An infinite square sheet of Be, with a cell of 4.2 bohr and model ions

The sheet has two perpendicular axes of 4.2 bohr, and each cell holds Be at (0, 0, 0), given as two fractions of those axes and a height z in bohr. The atoms are clamped model ions, with Z = 2, r_c = 1 for Be. They repel as point charges, and attract an electron by −Z[erf(2r/r_c + 2) + erf(2r/r_c − 2)]/2r. Electrons, N = 2 per cell, move in all of three-dimensional space with kinetic energy p²/2 and repulsion 1/r (atomic units). Bound the ground-state energy per cell, e, in the limit of large periodic supercells. Then do the same for a second geometry (triangular sheet), with N = 2. That sheet has two axes of 4.3 bohr at 120°, and each cell holds Be at (0, 0, 0), given as two fractions of those axes and a height z in bohr.

Bounds are rounded outwards (lower ones down, upper ones up). Gaps, percentages and bounds on energy differences come from the printed numbers.

From below. Replace the repulsion by erf(r/s)/r with s = 2.2, which is smaller and has a positive Fourier transform. Its energy then lies above its tangent at any reference charge (Onsager). Neutralize each ion by Gaussian clouds ∝ exp(−r²/w²), with the charges 2 (w = 2.1). The electrons become independent, and a cloud of charge q adds q erf(r/√(w² + s²))/r to its ion's potential, which makes it short-ranged:

r | 0.7 | 1 | 3 | 4 | 6
Be | 0.16 | −0.28 | −0.11 | −0.031 | −0.0018

The constants per cell are −N/(s√π) = −0.5129 for the electrons' self-energy, −0.6106 for the clouds', and 0.2386 from the leftover repulsions Σqq′ erfc(d/√(w² + w′² + s²))/d between sites at distance d. They come from these pairs, at unrounded d:

pair | d | number per cell | energy
Be–Be | 4.200 | 2 | 0.2058
Be–Be | 5.940 | 2 | 0.0310
Be–Be | 8.400 | 2 | 0.0012
Be–Be | 9.391 | 4 | 0.0006
others | – | – | 5×10⁻⁶

Neumann walls can only lower the levels, so cut space at a centred slab of thickness 12. Outside it the potential exceeds −0.0030, so nothing there lies below the Fermi level, −0.0726. Each screened ion's potential is negative from the walls on, so adding its mirror images lowers the potential inside and makes it periodic. Those bands are certified with 427 cosine and plane waves, where a Schur complement for the others costs 0.00012 (partly a fixed safety margin on the levels), and on 289 k-points, where concavity in k costs 0.0039. With both allowances they sum to at least −0.4480, and the occupied ones, with all but the farthest waves' part of that complement, are:

band | parity | near k = 0 | sampled range | electrons | energy
1 | even in z | −0.394 | −0.394 to 0.128 | 1.72 | −0.4179
2 | even in z | 0.026 | −0.114 to 0.198 | 0.08 | −0.0086
3 | odd in z | −0.104 | −0.104 to 0.424 | 0.2 | −0.0176
The energies total −0.4441. Concavity, the farthest waves and rounding take off another 0.0039.

From above. Take Bloch orbitals that vanish on the walls (390 waves, periodic parts frozen around each of 81 k-points). Confining the electric field to the slab can only raise its energy (Thomson), which bounds the electrostatics by an Ewald sum over mirror images, whose cores only repel. The freezing damps exchange at separation r by no more than a factor 1 − (r/20)², and what lies beyond is negative and dropped.

trial state | kinetic | ions and Hartree ≤ | exchange ≤ | e ≤ | time
unpolarized | 0.4548 | −0.9753 | −0.3888 | −0.909 | 3 s

The lower bound depends on the clouds as follows, each with its own s. The sums list the three constants in the order above, and gaps are relative to the trial state's exchange energy.

clouds | s | constants + bands | e ≥ | gap to −0.909, over 0.3888 | time
points (w = 0) | 2.7 | −0.4179 − 0.8358 + 0.0555 − 0.2327 | −1.431 | 134% | 0.3 s
2 (w = 2.1) | 2.2 | −0.5129 − 0.6106 + 0.2386 − 0.4480 | −1.333 | 109% | 0.3 s
1.1 (w = 2) + 0.9 (w = 2.1) | 2.2 | −0.5129 − 0.6211 + 0.2242 − 0.4233 | −1.334 | 109% | 0.3 s

At fixed clouds, s trades two losses, measured here in the best trial state: the dropped repulsion erfc(r/s)/r, mirror images included, and the energy of the density's fluctuations about its mean.

s | dropped repulsion | fluctuations | constants + bands | e ≥
0.99 | 0.0331 | 0.779 | −1.1398 − 0.7209 + 0.1201 − 0.0802 | −1.821
1.5 | 0.0792 | 0.420 | −0.7523 − 0.6783 + 0.1574 − 0.1729 | −1.447
2.2 | 0.179 | 0.223 | −0.5129 − 0.6106 + 0.2386 − 0.4480 | −1.333
2.8 | 0.295 | 0.146 | −0.4030 − 0.5529 + 0.3361 − 0.7679 | −1.388
3.3 | 0.411 | 0.109 | −0.3419 − 0.5083 + 0.4354 − 1.0702 | −1.485

The walls can also be moved in. The spreads are the electrons' uncertified rms z.

slab | potential outside ≥ | e ≥ (Neumann) | spread | e ≤ (Dirichlet) | spread
7 | −0.100 | −1.383 | 1.57 | −0.859 | 1.19
10 | −0.014 | −1.337 | 1.55 | −0.905 | 1.42
12 | −0.0030 | −1.333 | 1.53 | −0.909 | 1.59

So −1.333 ≤ e ≤ −0.909, a gap of 0.212 per electron. Per cell it is 109% of the trial exchange energy and 47% of the upper bound's size. Narrowing the slab to 7 costs 0.050 below and 0.050 above. At s = 2.2 the two losses make up 42.2% and 52.6% of the gap, and the band sum's allowances 0.9%, which leaves 4.3% for the rest.

The second sheet. With s = 2.1 and the clouds 1.1 (w = 1.8) + 0.9 (w = 2.4), the pair terms include 0.2610 from 3 Be–Be at 4.300, 0.0066 from 3 Be–Be at 7.448 and 0.0014 from 3 Be–Be at 8.600. In a slab of 12, the floor outside is −0.0030 and the bands fill to −0.0643:

band | parity | near k = 0 | sampled range | electrons | energy
1 | even in z | −0.413 | −0.413 to 0.003 | 1.77 | −0.4274
2 | odd in z | −0.112 | −0.112 to 0.312 | 0.23 | −0.0206
The energies total −0.4480. Concavity, the farthest waves and rounding take off another 0.0027.

trial state | kinetic | ions and Hartree ≤ | exchange ≤ | e ≤ | time
unpolarized | 0.4962 | −0.9970 | −0.4116 | −0.912 | 10 s

clouds | s | constants + bands | e ≥ | gap to −0.912, over 0.4116 | time
points (w = 0) | 2.7 | −0.4179 − 0.8358 + 0.0680 − 0.2698 | −1.456 | 132% | 0.7 s
2 (w = 2.1) | 2.1 | −0.5373 − 0.6204 + 0.2711 − 0.4589 | −1.346 | 105% | 0.6 s
1.1 (w = 1.8) + 0.9 (w = 2.4) | 2.1 | −0.5373 − 0.6264 + 0.2690 − 0.4507 | −1.346 | 105% | 0.7 s

s | dropped repulsion | fluctuations | constants + bands | e ≥
0.95 | 0.0354 | 0.806 | −1.1878 − 0.7359 + 0.1445 − 0.0826 | −1.862
1.5 | 0.0923 | 0.406 | −0.7523 − 0.6873 + 0.1906 − 0.1932 | −1.443
2.1 | 0.188 | 0.231 | −0.5373 − 0.6264 + 0.2690 − 0.4507 | −1.346
2.6 | 0.293 | 0.158 | −0.4340 − 0.5759 + 0.3569 − 0.7347 | −1.388
3.2 | 0.445 | 0.109 | −0.3526 − 0.5196 + 0.4871 − 1.1263 | −1.512

slab | potential outside ≥ | e ≥ (Neumann) | spread | e ≤ (Dirichlet) | spread
7 | −0.099 | −1.395 | 1.57 | −0.847 | 1.22
10 | −0.014 | −1.350 | 1.53 | −0.904 | 1.46
12 | −0.0030 | −1.346 | 1.54 | −0.912 | 1.52

So −1.346 ≤ e ≤ −0.912, a gap of 0.217 per electron. Per atom, the second energy minus the first lies between −0.437 and 0.421, though the upper bounds alone differ by −0.003.